A sum of squares for an Ising–XXZ model on two triangles that share a side

Each site has a spin ½ with Pauli matrices X, Y, Z, and a string is a product of these. Enclose the lowest eigenvalue E₀ of
  (a) H = −Z₁Z₂ − Z₁Z₃ − Z₂Z₃ − Z₂Z₄ − Z₃Z₄ + X₁X₂ + Y₁Y₂ + X₃X₄ + Y₃Y₄
  (b) H = 2Z₁Z₂ + 2Z₁Z₃ + 2Z₂Z₃ + 2Z₂Z₄ + 2Z₃Z₄ + X₂X₄ + Y₂Y₄ + X₁X₃ + Y₁Y₃

Bounds are rounded outwards (lower ones down, upper ones up). Percentages come from the rounded numbers as printed.

(a) Giving each term its own lowest eigenvalue, E₀ ≥ −9. The aim is to write the energy as a constant plus squares A†A, whose means cannot be negative. H is unchanged by the site permutation (1 4)(2 3). Average the ground state over the group that this generates, and write ≃ between operators that then have equal means. Then H ≃ −2Z₁Z₂ − 2Z₁Z₃ − Z₂Z₃ + 2X₁X₂ + 2Y₁Y₂. In A†A, two strings with real coefficients leave a cross term only if they commute, and a relative factor i reverses that. Take
  A₁ = X₁ + X₂ + iY₁Z₂ + iY₂Z₄
    A₁†A₁ = 4 + 2X₁X₂ − 2Z₁Z₂ + 2Y₁Y₂ − 2Z₂Z₄ ≃ 4 + 2X₁X₂ − 2Z₁Z₂ + 2Y₁Y₂ − 2Z₁Z₃
Let W = A₁†A₁, and compare it with the energy term by term:
operator | coefficient in W | in H
Z₁Z₂ | −2 | −2
Z₁Z₃ | −2 | −2
Z₂Z₃ | 0 | −1
X₁X₂ | 2 | 2
Y₁Y₂ | 2 | 2
1 | 4 | 0
So H ≃ W − 4 − Z₂Z₃. As ⟨W⟩ ≥ 0 and no string's mean exceeds 1 in size, E₀ ≥ (−4 − 1) = −5.

For an upper bound, take the uniform mixture with Z₁Z₂ = Z₁Z₃ = Z₃Z₄ = 1. Only products of the fixed strings have nonzero means, so ⟨Z₂Z₃⟩ = ⟨Z₂Z₄⟩ = 1, ⟨X₁X₂⟩ = ⟨Y₁Y₂⟩ = ⟨X₃X₄⟩ = ⟨Y₃Y₄⟩ = 0. This gives ⟨H⟩ = −1 − 1 − 1 − 1 − 1 = −5. The bounds meet, so E₀ = −5.

(b) Term by term, E₀ ≥ −14. Average as before. Then H ≃ 4Z₁Z₂ + 4Z₁Z₃ + 2Z₂Z₃ + 2X₁X₃ + 2Y₁Y₃. Take
  A₁ = 9 + 8Z₁Z₂ + 4Z₂Z₃ + 4Y₂Y₄ + 4X₁X₃
    A₁² = 193 + 144Z₁Z₂ + 72Z₂Z₃ + 72Y₂Y₄ + 72X₁X₃ + 64Z₁Z₃ + 32X₁Y₂X₃Y₄ ≃ 193 + 144Z₁Z₂ + 72Z₂Z₃ + 72Y₁Y₃ + 72X₁X₃ + 64Z₁Z₃ + 32Y₁X₂Y₃X₄
Let W = A₁²:
operator | in W | in 36H
Z₁Z₂ | 144 | 144
Z₁Z₃ | 64 | 144
Z₂Z₃ | 72 | 72
X₁X₃ | 72 | 72
Y₁Y₃ | 72 | 72
Y₁X₂Y₃X₄ | 32 | 0
1 | 193 | 0
So 36H ≃ W − 193 + 80Z₁Z₃ − 32Y₁X₂Y₃X₄. Thus E₀ ≥ (−193 − 80 − 32)/36 = −305/36 ≥ −8.4723.

For an upper bound, take these blocks side by side (unnormalized, with Z = 1 on ↑):
  |↑↓⟩ − |↓↑⟩ on sites 1 and 3, with ⟨Z₁⟩ = ⟨Z₃⟩ = 0, ⟨X₁X₃⟩ = ⟨Y₁Y₃⟩ = ⟨Z₁Z₃⟩ = −1
  |↑↓⟩ − |↓↑⟩ on sites 2 and 4, with ⟨Z₂⟩ = ⟨Z₄⟩ = 0, ⟨X₂X₄⟩ = ⟨Y₂Y₄⟩ = ⟨Z₂Z₄⟩ = −1
A term's mean is the product of its parts' means in the blocks. This gives ⟨H⟩ = 2·(−1) + 2·(−1) − 1 − 1 − 1 − 1 = −8.

Hence −8.4723 ≤ E₀ ≤ −8, a gap of 5.9% of the trial energy's depth below the spectrum's mean (at 0). Numerically (uncertified) E₀ ≈ −8.4721, so the upper bound has over 99% of the slack.